13 electrons in a three-dimensional parabolic dot

N = 13 electrons have H = Σ½(pᵢ² + rᵢ²) + ΣV(rᵢⱼ) on ℝ³, in oscillator units, with V = 0.5/r for each of 78 pair distances r. This is Hooke's atom with ω = 4 in atomic units. E is the ground-state energy.

Bounds are rounded outwards (lower ones down, upper ones up), and the constants in the tangent and Onsager bounds in the safe direction. Gaps come from the printed numbers.

Filling shells gives 2 × 1.5 + 6 × 2.5 + 5 × 3.5 = 35.5 for V = 0, of which 34 is internal. Keeping fractions x of the internal kinetic energy and y of the trap leaves 34√(xy).

Tangent: convexity in r² gives 1/r ≥ 3/(2 × 2.65) − r²/(2 × 2.65³). Over 78 pairs that uses 13 × 0.5/2.65³ ≤ 0.34929 of the trap, so E ≥ 1.5 + 34√0.65071 + 58.5/2.65, at least 51.00.

Pairs: give them 0.1 of the kinetic energy and 0.43 of the trap, as 0.2p²/13 + 0.43r²/26 + 0.5/r each. Its levels are certified to be at least 0.3314 if even and 0.3366 if odd, and the Young diagram [2⁶,1] allows the most even pairs, (78 − 30)/2 = 24. So E ≥ 1.5 + 34√(0.9 × 0.57) + 24 × 0.3314 + 54 × 0.3366 ≥ 51.98. Giving them everything, as Hall and Post do, yields 48.40.

Onsager: centre a countercharge 13 on the centre of mass, ρ = 0, filling a ball of radius 2.6. Its potential is at least 19.5(1 − ρ²/20.28)/2.6, and its self-energy is 101.4/2.6. Spreading each electron in a ball of radius 2.6/∛13 costs at most 0.9∛13/2.6. As field energy is positive, ΣV + 0.369823 × ½Σρᵢ² ≥ 0.5 × (58.5000 − 10.5811) up to rounding, so E ≥ 1.5 + 34√0.630177 + 23.9594, at least 52.44.

From above, average the C(12, 5) determinants of least quanta at internal frequency Ω. By relative quanta q, with 1/r in units of √(Ω/2π):
q | pairs | ⟨1/r⟩ | product
0 | 269/22 | 2 | 24.455
1 | 3699/88 | 4/3 | 56.045
2 | 889/88 | 7/6 | 11.786
3 | 1125/88 | 1 | 12.784
4 | 75/88 | 11/12 | 0.781
The sum is 105.851, so the energy is 1.5 + 17(Ω + 1/Ω) + 21.114√Ω, and Ω = 0.76 gives E ≤ 55.20.

Relative to the shift 55.20 − 35.5, the gaps are 21% for the tangent, 16% for pairs and 14% for Onsager, so 52.44 ≤ E ≤ 55.20.

For other N:
N | free | tangent point | tangent bound | radius | Onsager | Ω | upper
6 | 13 | 2.3 | 16.37 | 2.3 | 16.39 | 0.84 | 17.31
12 | 32 | 2.6 | 45.29 | 2.55 | 46.42 | 0.77 | 48.90
14 | 39 | 2.7 | 56.87 | 2.6 | 58.67 | 0.76 | 61.71
26 | 87 | 3.05 | 144.35 | 2.95 | 152.93 | 0.68 | 159.71